Ranking 5 shapes of H₅⁴⁺

Shape I: Sites 1–5 are fixed at (0,0,1), (1,0,0), (1,2,0), (2,1,0) and (3,1,1), in units of 1.8/√2.
Shape II: Sites 1–5 are fixed at (0,2,0), (1,0,1), (1,1,0), (2,1,1) and (3,2,1), in units of 1.8/√2.
Shape III: Sites 1–5 are fixed at (0,0,0), (0,1,1), (1,0,1), (1,1,0) and (1,1,2), in units of 1.8/√2.
Shape IV: Sites 1–5 are fixed at (0,0,1), (0,1,0), (1,1,1), (1,2,2) and (2,2,1), in units of 1.8/√2.
Shape V: Sites 1–5 are fixed at (0,0,0), (0,0,1), (0,1,1), (1,0,0) and (1,1,1), in units of 1.8.
Each site holds a proton. An electron in ℝ³ has H = −½Δ − Σ Zᵢ/rᵢ in atomic units, Zᵢ being the 5 charges and rᵢ its distances to them. How do I, II, III, IV and V rank by the ground energy E, and by E + U with the nuclear repulsion U?

Bounds are rounded outwards (lower ones down, upper ones up). Differences and the percentage come from the printed bounds.

First, each one's point group, its repulsion, and the upper bound from an atomic orbital exp(−Zᵢrᵢ) on the best site:
I (C₁): U = 4/1.8 + 1/√6.48 + 4/√9.72 + 1/√16.2 is in [4.1465, 4.1466]. Site 4 feels the potential 3/1.8 + 1/3.12 ≈ 1.99, and gives E ≤ −2.35.
II (C₁): U = 5/1.8 + 3/√9.72 + 1/3.6 + 1/√16.2 is in [4.2662, 4.2663]. Site 3 feels the potential 3/1.8 + 1/3.12 ≈ 1.99, and gives E ≤ −2.35.
III (Cs): U = 8/1.8 + 1/√6.48 + 1/√9.72 is in [5.1580, 5.1581]. Site 2 feels the potential 4/1.8 ≈ 2.22, and gives E ≤ −2.55.
IV (C₂): U = 6/1.8 + 3/√9.72 + 1/3.6 is in [4.5733, 4.5734]. Site 3 feels the potential 4/1.8 ≈ 2.22, and gives E ≤ −2.55.
V (Cs): U = 4/1.8 + 4/√6.48 + 2/√9.72 is in [4.4350, 4.4351]. Site 2 feels the potential 2/1.8 + 2/2.55 ≈ 1.90, and gives E ≤ −2.29.

By Lieb's monotonicity theorem, E can't fall if none of the 10 distances shrinks.
E(III) ≤ E(I): sending III's sites 1–5 to I's 1, 2, 4, 3, 5 stretches R₁₃ from 1.8 to 3.12, R₁₄ from 1.8 to 3.12, R₁₅ from 3.12 to 4.02, R₂₄ from 1.8 to 2.55, R₂₅ from 1.8 to 3.12 and R₄₅ from 2.55 to 3.12.
E(III) ≤ E(II): sending III's sites 1–5 to II's 1, 2, 4, 3, 5 stretches R₁₂ from 1.8 to 3.12, R₁₃ from 1.8 to 3.12, R₁₅ from 3.12 to 4.02, R₂₅ from 1.8 to 3.6 and R₄₅ from 2.55 to 3.12.
E(III) ≤ E(IV): sending III's sites 1–5 to IV's 1, 3, 4, 2, 5 stretches R₁₃ from 1.8 to 3.12, R₁₅ from 3.12 to 3.6, R₃₄ from 1.8 to 3.12 and R₄₅ from 2.55 to 3.12.
E(III) ≤ E(V): going from one to the other stretches R₁₃ from 1.8 to 2.55, R₂₄ from 1.8 to 2.55, R₂₅ from 1.8 to 2.55 and R₃₄ from 1.8 to 3.12.

Write E = −k²/2. Relative to −½Δ + k²/2, each k/rᵢ has the eigenvalue 1/n on the nth shell of Sturmians (hydrogen orbitals with exponent k) about its site. Raising these to 1/(N+1) past shell N can only strengthen the attraction, and dropping them only weaken it, so finite matrices enclose E (Birman–Schwinger). The table has these enclosures, and how many of the 10 pairs they order.
N | I | II | III | IV | V | by E | by E+U | time
2 | [−3.04, −1.73] | [−3.09, −1.80] | [−3.28, −2.23] | [−3.14, −1.91] | [−3.06, −1.85] | 0 | 0 | 50 ms
4 | [−2.61, −2.44] | [−2.68, −2.49] | [−3.052, −2.982] | [−2.78, −2.65] | [−2.70, −2.58] | 5 | 7 | 80 ms
6 | [−2.579, −2.545] | [−2.650, −2.616] | [−3.036, −3.015] | [−2.755, −2.728] | [−2.670, −2.643] | 9 | 10 | 0.3 s
9 | [−2.571, −2.560] | [−2.642, −2.631] | [−3.0307, −3.0238] | [−2.7482, −2.7393] | [−2.6633, −2.6545] | 10 | 10 | 2.9 s

With the best bounds above, the differences in E are IV − III in [0.275, 0.292], V − IV in [0.076, 0.094], II − V in [0.012, 0.033] and I − II in [0.060, 0.082]. So III < IV < V < II < I. The widest enclosure is 2.4% of the least difference between III and I, 0.4528. The single orbitals wrongly put I below V and II below V. The differences in E + U are II − I in [0.037, 0.060], V − II in [0.136, 0.157], IV − V in [0.044, 0.063] and III − IV in [0.293, 0.310]. So I < II < V < IV < III.